Two-dimensional H in an anisotropic trap, odd in x: finding a lower bound with a short, complete proof

An electron moves in the xz plane at distance r from a charge 1 fixed at the origin, and at distance ρ from the z axis. A harmonic trap centred on the origin has frequency 0.06 along z and 0.2 across. E is the lowest level that is odd in x. In atomic units
  H = −∇²/2 + V, with V = −1/r + ρ²/50 + 9z²/5000.
A large variational calculation gives a computed E, which guides the searches but is not used in the proofs. The task is to prove a lower bound without a basis set, and to find an upper bound.

The configurations are 0 ≤ ρ ≤ r, and V = −1/r + 9r²/5000 + 91ρ²/5000. The lowest state is unique and has no nodes beyond those that its symmetry forces, so it is χ times a function of r and ρ², where χ = x. As ∇²χ = 0, ∇²(χf) = χΔf, where Δf = ∇²f + 2∇χ·∇f/χ. Then, off the axis,
  |∇r|² = 1, |∇ρ|² = 1, ∇r·∇ρ = ρ/r, Δr = 3/r, Δρ = 2/ρ.

The local energy of φ = χ exp(−S) is
  W = Hφ/φ = V + ΔS/2 − |∇S|²/2.
For any state ψ of this form, integration by parts gives ⟨ψ|H − W|ψ⟩ = ∫|∇ψ − ψ∇φ/φ|²/2 ≥ 0, so E ≥ inf W (Barta's inequality). Here S must be finite inside the region. It may have cusps, but no kink across a line, which would add a delta function to W. To be checked by hand, the proof must be short, so allow at most 15 terms in the numerator of W minus a constant, as one fraction in r and ρ. Limits are for ε → 0⁺. Proved bounds are rounded outwards.

A beam search adds simple terms to S one at a time, within that limit, with constants sized from the variational calculation. At each step it keeps up to three forms of S, judged by their gap to the computed E and the length of the numerator, and in all it tries about 55. The steps below retrace the winning form, and show in hindsight that all but the last fall short of the final bound. Each new term is compared with others that are picked afterwards, from those that do clearly worse, or from the best few of those that are too long for the search.

Start with S = αr, for which
  W = (3α − 2)/(2r) − α²/2 + 9r²/5000 + 91ρ²/5000.
A search over simple configurations finds one that bounds inf W from above.
  At r = 2, ρ = 1 (at 30° to the axis), W is W₁ = −α²/2 + 3α/4 − 2373/5000.
So inf W ≤ W₁ = −3867/20000 − (4α − 3)²/32. Whatever the coefficients, that is at most −0.193.

Some candidates for a term βf, with all the coefficients optimized (computed):
  f | terms in the numerator | best β | inf W
  ρ⁶/r⁵ | 9 | no gain (meaning under about 1% of what is left to gain)
  ln(3 + r²) | 10 | −0.15 | −0.210
  ρ²/(10 + ρ²) | 16 | 0.28 | −0.161
  r²ρ²/(3 + r²) | 22 | 0.046 | −0.137
  ρ² | 5 | 0.025 | −0.144
  ρ⁴/r³ | 9 | no gain
  ln(5 + r) | 9 | −0.50 | −0.209
The winning form has f = ρ², for which Δf = 6, so that S = αr + βρ² and
  W = (3α − 2)/(2r) + 3β − α²/2 − 2αβρ²/r + 9r²/5000 + (91 − 10000β²)ρ²/5000.
A search over simple configurations finds one that bounds inf W from above.
  At r = 2, ρ = 2 (perpendicular to the axis), W is W₁ = −α²/2 − 4αβ − 8β² + 3α/4 + 3β − 21/50.
So inf W ≤ W₁ = −111/800 − (4α + 16β − 3)²/32. Whatever the coefficients, that is at most −0.138.

Some candidates for a term γf, with all the coefficients optimized (computed):
  f | terms in the numerator | best γ | inf W
  ρ⁶/r⁵ | 12 | −0.0076 | −0.136
  ρ²/(10 + r²) | 24 | −0.33 | −0.120
  r²ρ²/(10 + r²) | 24 | 0.033 | −0.120
  r² − ρ² | 6 | 0.014 | −0.130
The winning form has f = r² − ρ², for which Δf = 2, so that S = αr + βρ² + γ(r² − ρ²).
The optimum has α ≈ 0.667, β ≈ 0.0459 and γ ≈ 0.0138. To leave room to round the coefficients, aim for E ≥ −0.132.

Round the coefficients to fractions one at a time, optimizing the rest again. Repeat with larger denominators, and keep the shortest proof found. With S = 167r/250 + 6ρ²/125 + 7(r² − ρ²)/500,
  ∂S/∂r = 167/250 + 7r/250
  ∂S/∂ρ = 17ρ/250
  ΔS = 501/(250r) + 79/250
Multiply W + 0.132 by D = 125000r, which is positive, one part at a time:
  D(V + 0.132) = −125000 + 16500r + 225r³ + 2275rρ²
  DΔS/2 = 125250 + 19750r
  D|∇S|²/2 = r(167 + 7r)² + 34ρ²(167 + 7r) + 289rρ²
    = 27889r + 2338r² + 5678ρ² + 49r³ + 527rρ²
  N = D(W + 0.132) = 250 + 8361r − 2338r² − 5678ρ² + 176r³ + 1748rρ²
Put ρ = r − rv, with r ≥ 0 and 0 ≤ v ≤ 1. Then
  N = 250 + 8361r − 8016r² + 1924r³ + 11356r²v − 3496r³v − 5678r²v² + 1748r³v²
    Its terms come closest to cancelling near r = 7.1, v = 1, so try simple squares, including some that are small there, and choose among them by linear programming:
    = 1200r(1 − v)²(2 − r)² + 170rv(1 − v)(7 − r)² + 179r(1 − v)²(9 − 4r)²/4 + 5(1 + 34rv)(7 − r)² + 4r(1 − v)(25v + r² + 9rv) + 5 + 25r/4 + r² + 179rv/2 + 4r³ + 36r²v + 21rv²/4 + 2r³v²
In the final forms, every term is a product of squares and of factors that are nonnegative in the allowed ranges, so W ≥ −0.132 everywhere, and E ≥ −0.132.

For an upper bound, try ψ = χP exp(−S), with S = αr and P a polynomial. With the parameters optimized (computed), a constant polynomial gives −0.0998.
For one more term in it, eight candidates are tried. The best, and a few of those that do clearly worse, would give:
  ρ²: −0.1079
  r: −0.1069
  ρ⁴: −0.1038
Keep ρ².
The other seven are tried for the next term, and are listed in the same way:
  ρ⁴: −0.1095
  r²: −0.1079
  r: −0.1100
Keep r.

Take S = r and P = 12 − ρ² + 6r. By the variational principle E ≤ ⟨WP² + |∇P|²/2⟩/⟨P²⟩, where ⟨X⟩ is the mean of X with weight |χ|² exp(−2S). Here
  W = V + ΔS/2 − |∇S|²/2 = 1/(2r) − 1/2 + 9r²/5000 + 91ρ²/5000
  P² = 144 + 144r + 36r² − 24ρ² − 12rρ² + ρ⁴
  |∇P|²/2 = 18 − 12ρ²/r + 2ρ²
Averaged over directions with weight |χ|², ρ² → 3r²/4, ρ⁴ → 5r⁴/8 and ρ⁶ → 35r⁶/64. The radial integral has the weight r³, with r from 0 to ∞. Every integrand is then a polynomial times an exponential, and ∫rⁿ exp(−kr) = n!/kⁿ⁺¹.
With the exact means, ⟨P²⟩ = 6717/16 and ⟨WP² + |∇P|²/2⟩ ≈ −46.154, which proves E ≤ −0.1099.

Together, −0.132 ≤ E ≤ −0.1099, a window of 0.0221.